Closed-form bounds for a C₂₁H₁₅ radical with four hexagons in the Hubbard model

The molecule is C₂₁H₁₅, with the SMILES [CH2]C=C1C=CC=C2C1=CC1=CC(C=C)=CC3=C1C2=CC=C3. Its 21 carbons, numbered in that order, have one π orbital each, and the 24 bonds are 1–2–…–14, 15–16–…–21, 3–8, 7–18, 10–17, 12–15 and 16–21. The Hamiltonian is H = −t Σ hᵢⱼ + U Σ nᵢ↑nᵢ↓, where hᵢⱼ = Σσ (c†ᵢσ cⱼσ + h.c.) hops along a bond. Here t = 1 and U = 8, so energies are in units of t.

We bracket E₀, the lowest energy of this finite lattice model with 21 π electrons, from the bond graph and its spectrum. Working figures are rounded, while bounds come from interval arithmetic.

Bounds are rounded outwards (lower ones down, upper ones up), and working figures to the nearest. Gaps and percentages come from the printed bounds, and a percentage after “at least” is rounded down.

The graph is bipartite, with the 11 atoms 1, 3, 5, 7, 9, 11, 13, 15, 17, 19 and 21 on one sublattice and 10 on the other, so by Lieb's theorem the ground state has spin 1/2. Its adjacency matrix A has one zero eigenvalue, and the others are ±x, where y = x² solves y¹⁰ − 24y⁹ + 241y⁸ − … + 155 = 0. So x = 2.5494, 2.1851, 1.8794, 1.6103, 1.4950, 1.2476, 1 (twice), 0.6985 and 0.5668. Dropping the repulsion gives E₀ ≥ −2Σx ≥ −28.465.

At half filling the repulsion equals 4Σ(nᵢ − 1)². Give each atom all of its repulsion and half of each hop. Its d neighbours act as one orbital with hopping √d/2, so that star's lowest energy is 2 − √(4 + d). With two of degree 1, 11 of degree 2 and eight of degree 3, E₀ ≥ −2×0.2361 − 11×0.4495 − 8×0.6458 = −10.5831.

Langer and Mattis's bound splits H − 42 by spin, into two copies of Tσ + 2Σsᵢ(nᵢσ − ½), where Tσ is one spin's hopping and sᵢ = 2nᵢ,−σ − 1 = ±1 is conserved. With s the diagonal matrix of those signs, each is at least −½tr√(A² + 4 − 2(As + sA)). Changing sign on one sublattice reverses only the last term, so by concavity it can be dropped:
E₀ ≥ 42 − tr√(A² + 4) ≈ 42 − 2(3.2403 + 2.9622 + 2.7445 + 2.5677 + 2.4970 + 2.3572 + 2×2.2361 + 2.1185 + 2.0788) − 2 = −10.0768, and the certified bound is E₀ ≥ −10.077.

Counting closed walks avoids the eigenvalues. From tr A² = 48, Jensen's inequality gives E₀ ≥ 42 − 21√(16/7 + 4) ≥ −10.650. The graph has 24 bonds, 35 two-bond paths, 52 three-bond paths, eight three-armed stars and four 6-cycles, so tr A⁴ = 2×24 + 4×35 = 188 and tr A⁶ = 2×24 + 12×35 + 6×52 + 12×8 + 12×4 = 924. The Gauss rule with these moments of y = x² has nodes at the roots of 411y² − 2595y + 2252, 1.0387 and 5.2752, with weights 14.8186 and 6.1814. It can only overestimate √(y + 4), whose fourth derivative is negative, so E₀ ≥ −10.089, which recovers 98% of the 0.573 that Jensen lost.

For upper bounds, let the two spins fill the negative levels of −A with opposite staggered potentials ±Δ. At Δ = 3.7, with ω = √(x² + Δ²), each eigenvalue ±x contributes −x²/ω to the hopping energy and Δ/ω to the total staggered moment.

x | eigenvalues | ω | x²/ω | Δ/ω
2.5494 | 2 | 4.4933 | 1.4465 | 0.8234
2.1851 | 2 | 4.2971 | 1.1111 | 0.8610
1.8794 | 2 | 4.1500 | 0.8511 | 0.8916
1.6103 | 2 | 4.0352 | 0.6426 | 0.9169
1.4950 | 2 | 3.9906 | 0.5601 | 0.9272
1.2476 | 2 | 3.9047 | 0.3986 | 0.9476
1.0000 | 4 | 3.8328 | 0.2609 | 0.9654
0.6985 | 2 | 3.7654 | 0.1296 | 0.9826
0.5668 | 2 | 3.7432 | 0.0858 | 0.9885
0.0000 | 1 | 3.7000 | 0.0000 | 1.0000

The hopping energy is −11.4944, and the moment per atom is m = 0.93044. Each atom's double occupancy is (1 − mᵢ²)/4, and uneven moments only lower the total, so this spin-density wave's repulsion is at most 42(1 − m²) ≈ 5.6398, and E₀ ≤ −5.854. A self-consistent unrestricted determinant reaches −5.868, with |n↑ − n↓| = 0.97 (1, 14), 0.94 (2, 4, 5, 6, 9, 11, 13, 15, 19, 20, 21) and 0.91 (3, 7, 8, 10, 12, 16, 17, 18) on the atoms in brackets.

A product of singlets puts the six-electron ground state on the hexagons {3, 4, 5, 6, 7, 8} and {10, 11, 12, 15, 16, 17} (at most −2.0481 each) and the two-electron one on 1–2, 13–14, 18–19 and 20–21 (4 − √20 = −0.4721 each), and leaves one electron on atom 9. The other eight bonds average to zero, so E₀ ≤ −5.984.

With the product of singlets, −10.077 ≤ E₀ ≤ −5.984, a gap of 68% of that state's binding energy from separate atoms. A matrix-product state of bond dimension 200 reaches −7.552, so at least 38% of that gap is on the upper side. The ground state is also a trial state at any other U′, with energy E₀ + (U′ − 8)D, where D = Σ⟨nᵢ↑nᵢ↓⟩. Langer and Mattis's bound is −15.523 at U′ = 4 and −4.976 at U′ = 18.5, so (−4.976 + 7.552)/10.5 ≤ D ≤ (−7.552 + 15.523)/4. The mean double occupancy D/21 therefore lies between 0.011 and 0.095.